Thermal correlation of the spin-½ Ising model in a tilted field on the sawtooth chain at T = 4

The infinite sawtooth chain has sites A and B in each cell (x). With a bare letter meaning cell 0, the bonds of type 1 are the translates of A–B and A–B(−1); those of type 2 are the translates of A–A(1). Each site has Pauli matrices X, Y, Z, and H is the sum of ZᵢZⱼ over bonds of type 1, −(1/2) ZᵢZⱼ over bonds of type 2 and −Xᵢ − 2 Zᵢ over sites. Bound ⟨Z₁Z₂⟩, where spin 1 is on A and spin 2 is on B, in any equilibrium state at temperature T = 4 that has all of H's symmetries.

Bounds are rounded outwards (lower ones down, upper ones up), unless marked "about". Gaps come from the printed numbers.

In equilibrium no local operator a can lower the free energy, which gives the energy–entropy balance ⟨a†[H,a]⟩/T ≥ ⟨a†a⟩ ln(⟨a†a⟩/⟨aa†⟩). The right side is convex, and so at least its tangent (1 + t)⟨a†a⟩ − c⟨aa†⟩ whenever c ≥ eᵗ.

Number the nearby sites 3 = B(−1), 4 = A(1), 5 = A(−1). Then [H, X₁] = 2iY₁Z₂ + 2iY₁Z₃ − iY₁Z₄ − iY₁Z₅ − 4iY₁ and [H, Z₁] = 2iY₁, and so on. Symmetry, with complex conjugation, reduces the averages needed below to m₁ = ⟨Z₁Z₂⟩, m₂ = ⟨Z₂⟩, m₃ = ⟨Z₁⟩, m₄ = ⟨X₂⟩, m₅ = ⟨X₁⟩, m₆ = ⟨X₁Z₂⟩, m₇ = ⟨Z₁X₂⟩, m₈ = ⟨Z₁Z₂Z₄⟩, m₉ = ⟨Z₁Z₄⟩, m₁₀ = ⟨Z₁Z₂Z₃⟩, m₁₁ = ⟨Z₁Z₂Z₅⟩, m₁₂ = ⟨Z₂Z₃⟩ and m₁₃ = ⟨Z₂Z₅⟩. Each inequality is scaled to whole numbers.

For a lower bound:
a = X₂ + iY₂ + Z₁X₂ + iZ₁Y₂ has ⟨a†a⟩ = 4 − 4m₁ − 4m₂ + 4m₃, ⟨aa†⟩ = 4 + 4m₁ + 4m₂ + 4m₃ and ⟨a†[H,a]⟩ = −8 + 8m₂ + 4m₄ + 4m₅ − 4m₆ + 4m₇ − 8m₈ + 8m₉, and with t = 1/4, c = 9/7 gives −13 + 71m₁ + 85m₂ + m₃ + 7m₄ + 7m₅ − 7m₆ + 7m₇ − 14m₈ + 14m₉ ≥ 0.
a = X₁ + X₁Z₂ + iY₁ + iY₁Z₂ has ⟨a†a⟩ = 4 − 4m₁ + 4m₂ − 4m₃, ⟨aa†⟩ = 4 + 4m₁ + 4m₂ + 4m₃ and ⟨a†[H,a]⟩ = −8 − 4m₁ + 4m₄ + 4m₅ + 4m₆ − 4m₇ + 4m₈ + 8m₉ − 8m₁₀ + 4m₁₁ + 8m₁₂ − 4m₁₃, and with t = 1/2, c = 5/3 gives −4 + 35m₁ + 2m₂ + 38m₃ + 3m₄ + 3m₅ + 3m₆ − 3m₇ + 3m₈ + 6m₉ − 6m₁₀ + 3m₁₁ + 6m₁₂ − 3m₁₃ ≥ 0.
a = X₁X₂ + iX₁Y₂ + iY₁X₂ − Y₁Y₂ has ⟨a†a⟩ = 4 + 4m₁ − 4m₂ − 4m₃, ⟨aa†⟩ = 4 + 4m₁ + 4m₂ + 4m₃ and ⟨a†[H,a]⟩ = −32 − 44m₁ + 40m₂ + 32m₃ + 4m₄ + 4m₅ − 4m₆ − 4m₇ + 4m₈ + 8m₁₀ − 4m₁₁ − 8m₁₂ + 4m₁₃, and with t = −3/2, c = 1/4 gives −5 − 8m₁ + 9m₂ + 7m₃ + m₄ + m₅ − m₆ − m₇ + m₈ + 2m₁₀ − m₁₁ − 2m₁₂ + m₁₃ ≥ 0.
a = X₂ − iY₂ − Z₁X₂ + iZ₁Y₂ has ⟨a†a⟩ = 4 − 4m₁ + 4m₂ − 4m₃, ⟨aa†⟩ = 4 + 4m₁ − 4m₂ − 4m₃ and ⟨a†[H,a]⟩ = 24 − 32m₁ + 24m₂ − 32m₃ + 4m₄ + 4m₅ + 4m₆ − 4m₇ + 8m₈ + 8m₉, and with t = 2, c = 15/2 gives 24 + 34m₁ − 36m₂ − 26m₃ + m₄ + m₅ + m₆ − m₇ + 2m₈ + 2m₉ ≥ 0.
Stationarity, ⟨[H, Y₂]⟩ = 0, gives m₂ − 2m₄ + 2m₇ = 0.
Added with weights 6, 10, 30, 23, 20, these make 284 + 1318m₁ − 8m₂ − 2m₃ + 85m₄ + 125m₅ − 19m₆ − m₇ + 22m₈ + 190m₉ ≥ 0. As no m exceeds 1 in size, m₁ ≥ −368/659, about −0.558.

For an upper bound:
a = X₂ + Z₂ has ⟨a†a⟩ = 2, ⟨aa†⟩ = 2 and ⟨a†[H,a]⟩ = −4m₁ + 2m₂ − 2m₄ + 4m₇, and with t = 0, c = 1 gives −2m₁ + m₂ − m₄ + 2m₇ ≥ 0.
a = X₂ + iY₂ + Z₂ has ⟨a†a⟩ = 3 − 2m₂ + 2m₄, ⟨aa†⟩ = 3 + 2m₂ − 2m₄ and ⟨a†[H,a]⟩ = −4 − 8m₁ + 6m₂ + 8m₃ + 4m₇, and with t = 0, c = 1 gives −2 − 4m₁ + 11m₂ + 4m₃ − 8m₄ + 2m₇ ≥ 0.
a = X₂ − iY₂ − Z₂ has ⟨a†a⟩ = 3 + 2m₂ + 2m₄, ⟨aa†⟩ = 3 − 2m₂ − 2m₄ and ⟨a†[H,a]⟩ = 12 − 8m₁ + 10m₂ − 8m₃ + 8m₄ − 4m₇, and with t = 1, c = 11/4 gives 21 − 8m₁ − 28m₂ − 8m₃ − 30m₄ − 4m₇ ≥ 0.
Stationarity, ⟨[H, Y₂]⟩ = 0, gives −m₂ + 2m₄ − 2m₇ = 0.
Added with weights 98, 5, 2, 99, these make 32 − 232m₁ − 2m₂ + 4m₃ ≥ 0. As no m exceeds 1 in size, m₁ ≤ 19/116, about 0.164.

Imposing this for every a on k connected sites, at 12 equally spaced t up to ±1.375, with stationarity and positive density matrices on k + 1 sites, is a semidefinite program. Gaps are relative to the size of a 14-site cluster's uncertified −0.094.
k | shapes of k sites | unknown averages | m₁ ≥ | m₁ ≤ | gap | time
1 | 2 | 13 | −0.982 | 0.130 | 1183% | 0.2 s
2 | 2 | 70 | −0.249 | −0.003 | 262% | 0.3 s
3 | 4 | 340 | −0.144 | −0.062 | 87% | 11 s

At k = 3, the range is [−0.694, 0.919] without the balance inequalities, [−0.210, −0.017] with only the negative t, [−0.154, −0.047] with only the positive t, and [−0.152, −0.058] with four t up to ±1.125. Leaving out stationarity gives [−0.155, −0.053]. At other temperatures, with the t spaced to suit, it is [−0.052, −0.048] at T = 16, [−0.090, −0.069] at T = 8, [−0.211, −0.0009] at T = 2 and [−0.214, 0.070] at T = 1.